Two-electron density-matrix bounds for SbO at 2.7 Å, (11e, 8o)

The bond is stretched from 1.83 to 2.7 Å. H is the Coulomb Hamiltonian of 11 electrons in the 8 natural orbitals of a ²B₁ CASSCF/def2-SVP (core potential on Sb) solution, with 10 inner orbitals (5 a₁, 1 a₂, 2 b₁, 2 b₂) kept full. This finite model is defined by its integrals in double precision, and its lower bounds say nothing about the continuum.

Orbitals (C2v labels; main atomic weights):
1 (a₁): mainly s (σ); O 2s 86%, Sb 5s 13%
2 (a₁): mainly s (σ); Sb 5s 84%, O 2s 13%
3 (b₁): O 2pπ
4 (a₁): σ; O 2p 62%, Sb 5p 38%
5 (b₂): π; O 2p 54%, Sb 5p 46%
6 (b₁): Sb 5pπ
7 (b₂): π*; Sb 5p 54%, O 2p 46%
8 (a₁): σ*; Sb 5p 60%, O 2p 37%

The determinant Φ with occupations |22222100⟩ and unpaired spins up lies at −313.7408 hartree. E is H's lowest doublet eigenvalue, in millihartree (mEh) from there, and −E will be called the correlation energy. How closely does each positivity condition bound E, and what does it forbid?

Energy bounds are rounded outwards (lower ones down, upper ones up). The gaps and percentages that follow come from the printed numbers, and are rounded down where marked ≥.

⟨H⟩ is linear in the one- and two-electron density matrices (the moments), so its minimum under conditions that every state obeys is a lower bound, here certified in interval arithmetic. The minimizing moments are called the optimum. With annihilators a, occupations n = a†a and their total N, ⟨B†B⟩ ≥ 0 for any linear combination B of monomials aa (D), a†a† (Q) or a†a (G). For aaa (T1) or a†aa (T2), the three-electron terms cancel in ⟨B†B + BB†⟩ ≥ 0. With S_z = S = 1/2, the sum rules are ⟨X(N↑ − 6)⟩ = ⟨X(N↓ − 5)⟩ = ⟨XS₊⟩ = 0 for X = 1 or a†a. They fix 15 ↑↑, 30 ↑↓ and 10 ↓↓ electron pairs, and 1, 6 and 3 hole pairs. The 876 distinct moments fill blocks of these sizes.
operators | A₁ | A₂ | B₁ | B₂
D, Q, ΔS_z = 0 | 24 | 8 | 16 | 16
D, Q, ΔS_z = ±1 | 8 | 4 | 8 | 8
G, ΔS_z = 0 | 48 | 16 | 32 | 32
G, ΔS_z = ±1 | 24 | 8 | 16 | 16
T1, ΔS_z = ±1/2 | 64 | 48 | 56 | 56
T1, ΔS_z = ±3/2 | 12 | 16 | 14 | 14
T2, ΔS_z = ±1/2 | 224 | 144 | 184 | 184
T2, ΔS_z = ±3/2 | 64 | 48 | 56 | 56

H couples Φ by V = 200 mEh to a function with occupations |22220120⟩ that lies Δ = 100 above it, so those two alone reach about Δ/2 − √(V² + Δ²/4) = −156. Full CI (252 ²B₁ functions) gives a state Ψ with the leading weights |22222100⟩ 0.420, |22220120⟩ 0.195, |22221110⟩ 0.139, |22211111⟩ 0.073, |22202102⟩ 0.053, |22200122⟩ 0.041 and occupations 2.000, 1.997, 1.989, 1.641, 1.250, 1.010, 0.751, 0.362. With such a weight, Φ may lie well above the Hartree–Fock determinant, which would make relative gaps look smaller. Another doublet lies only about 5.4 mEh higher, so an optimum may resemble a mixture of states more than Ψ. Ψ proves E ≤ −261.53 and is numerically exact, so a lower bound's gap to that is its own slack. Among cheaper upper bounds, CISD (57 functions) gives −216, CISDT (152 functions) gives −237 and CISDTQ (234 functions) gives −260.87, with excitations counted by orbital occupations.

In the ladder, Pauli caps each spin orbital at one electron. An eigenvalue is the least value of a condition's mean square over B with coefficients of norm 1, and the last column has those below −10⁻⁵ of the next two conditions, at each optimum.
conditions | E ≥ | gap | gap over −E | seconds | eigenvalues
D | −11950 | 11688.47 | 4469% | 0.3 | Q −4.5, G −25
D+Pauli | −8691 | 8429.47 | 3223% | 0.4 | Q −1.0, G −8.4
DQ | −1246 | 984.47 | 376% | 0.4 | G −1.5, T1 −0.50
DG | −392.2 | 130.67 | 50% | 0.6 | Q −0.32, T1 −0.20
DQG | −274.00 | 12.47 | 4.8% | 0.7 | T1 −0.041, T2 −0.047
DQG+T1 | −270.76 | 9.23 | 3.5% | 1.1 | T2 −0.024
DQG+T2 | −264.19 | 2.66 | 1.0% | 6.1 | T1 −0.0024
DQG+T1+T2 | −264.16 | 2.63 | 1.0% | 6.9 | –

D alone lets orbital 1 [mainly s (σ)] hold 5.36 electrons, and Pauli closes 28% of the D gap.

The D+Pauli optimum violates Q, for example on orbitals 1 [mainly s (σ)] and 7 [π*]. For B = a†₁↑a†₇↑, B†B = (1−n₁↑)(1−n₇↑) = 1 − n₁↑ − n₇↑ + n₁↑n₇↑ has the rounded mean 0.000 in Ψ, but −0.806 in that optimum. In all, Q closes 88% of the D+Pauli gap. Imposing this inequality alone gives E ≥ −8672, or 0.3% of the gain from Q. All of Q on these 2 orbitals gives E ≥ −8630, or 0.8% of that gain.

The DQ optimum violates G, for example on orbitals 5 [π], 6 [Sb 5pπ] and 7 [π*]. Take B₁ = a†₆↑a₅↓ and B₂ = a†₆↑a₇↓.
rounded mean of | Ψ | DQ
B₁†B₁ = n₅↓(1−n₆↑) = n₅↓ − n₅↓n₆↑ | 0.018 | 0.024
B₂†B₂ = (1−n₆↑)n₇↓ = n₇↓ − n₆↑n₇↓ | 0.011 | 0.009
B₁†B₂ = (1 − n₆↑)a†₅↓a₇↓ | −0.003 | 0.470
In the last column the cross term's size exceeds the Cauchy–Schwarz limit √(0.024×0.009) = 0.015. For B = B₁ − B₂, ⟨B†B⟩ = 0.024 + 0.009 − 2×0.470 = −0.907, against 0.035 in Ψ. In all, G closes 99% of the DQ gap. Imposing this 2×2 block alone gains next to nothing. All of G on these 3 orbitals gives E ≥ −1241, or 0.5% of the gain from G.

The DG optimum violates Q, for example on orbital 3 [O 2pπ]. For B = a†₃↑a†₃↓, B†B = (1−n₃↑)(1−n₃↓) = 1 − n₃↑ − n₃↓ + n₃↑n₃↓ has the rounded mean 0.000 in Ψ, but −0.100 in that optimum. In all, Q closes 90% of the DG gap. Imposing this inequality alone gives E ≥ −384.9, or 6.2% of the gain from Q.

The DQG optimum violates T1, for example on orbitals 3 [O 2pπ] and 6 [Sb 5pπ]. For B = a₆↓a₆↑a₃↓ (braces are anticommutators), {B†, B} = n₃↓n₆↑n₆↓ + (1−n₃↓)(1−n₆↑)(1−n₆↓) = 1 − n₃↓ − n₆↑ − n₆↓ + n₃↓n₆↑ + n₃↓n₆↓ + n₆↑n₆↓ has the mean 0.001 in Ψ, but −0.022 in that optimum. In all, T1 closes 26% of the DQG gap. Imposing this inequality alone gives E ≥ −273.83, or 5.2% of the gain from T1. All of T1 on these 2 orbitals gives E ≥ −273.80, or 6.2% of that gain.

The DQG optimum violates T2, for example on orbitals 5 [π], 6 [Sb 5pπ] and 7 [π*]. For B = a†₆↑a₇↓a₅↓, {B†, B} = n₅↓(1−n₆↑)n₇↓ + (1−n₅↓)n₆↑(1−n₇↓) = n₆↑ − n₅↓n₆↑ + n₅↓n₇↓ − n₆↑n₇↓ has the mean 0.027 in Ψ, but −0.020 in that optimum. In all, T2 closes 79% of the DQG gap. Imposing this inequality alone gives E ≥ −273.94, or 0.6% of the gain from T2. All of T2 on these 3 orbitals gives E ≥ −273.94, or 0.6% of that gain.

The DQG+T1 optimum violates T2, for example on orbitals 2 [mainly s (σ)], 3 [O 2pπ], 4 [σ] and 6 [Sb 5pπ]. Take B₁ = a†₄↓a₃↓a₂↑ and B₂ = a†₂↓a₆↓a₂↑.
rounded mean of | Ψ | DQG+T1
{B₁†, B₁} = n₂↑n₃↓(1−n₄↓) + (1−n₂↑)(1−n₃↓)n₄↓ = n₄↓ + n₂↑n₃↓ − n₂↑n₄↓ − n₃↓n₄↓ | 0.1861 | 0.1531
{B₂†, B₂} = n₂↑(1−n₂↓)n₆↓ + (1−n₂↑)n₂↓(1−n₆↓) | 0.0003 | −0.0001
{B₁†, B₂} = −[n₂↑ + (1−n₂↑)]a†₂↓a†₃↓a₆↓a₄↓ = −a†₂↓a†₃↓a₆↓a₄↓ | 0.0009 | 0.0147
The last column's −0.0001 for B₂ is already impossible, and the cross term makes it worse. For B = B₁ − 7B₂, ⟨B†B + BB†⟩ = 0.1531 − 49×0.0001 − 14×0.0147 = −0.0576, against 0.1882 in Ψ. In all, T2 closes 72% of the DQG+T1 gap. Imposing this 2×2 block alone gives E ≥ −270.74, or 0.3% of the gain from T2. All of T2 on these 4 orbitals gives E ≥ −270.64, or 1.8% of that gain.

The optima's moments, here and above, are uncertified. In this selection, n with no arrow counts both spins, and S is an orbital's spin.
rounded mean of | Ψ | DQG+T1+T2 | DQG+T1 | DQG | DQ
n₁ | 2.000 | 1.999 | 1.998 | 1.999 | 1.996
n₂ | 1.997 | 1.996 | 1.991 | 1.993 | 1.955
n₃ | 1.989 | 1.900 | 1.826 | 1.757 | 1.492
n₄ | 1.641 | 1.639 | 1.664 | 1.686 | 1.319
n₅ | 1.250 | 1.336 | 1.394 | 1.408 | 1.052
n₆ | 1.010 | 1.012 | 1.010 | 0.999 | 1.006
n₇ | 0.751 | 0.754 | 0.772 | 0.808 | 0.973
n₈ | 0.362 | 0.364 | 0.345 | 0.349 | 1.206
a†₇↑a†₇↓a₅↓a₅↑ | −0.356 | −0.319 | −0.293 | −0.281 | −0.044
a†₈↑a†₈↓a₄↓a₄↑ | −0.296 | −0.285 | −0.293 | −0.293 | −0.093
a†₈↑a†₈↓a₂↓a₂↑ | −0.023 | −0.025 | −0.043 | −0.040 | −0.002
S₅·S₆ | −0.081 | −0.060 | −0.046 | −0.063 | −0.375
S₆·S₇ | −0.072 | −0.055 | −0.054 | −0.053 | −0.283

So −264.16 ≤ E ≤ −261.53. CISD provably holds at least 216/274.00 ≥ 78.8% of the correlation energy by DQG, and 216/264.16 ≥ 81.7% by DQG+T1+T2.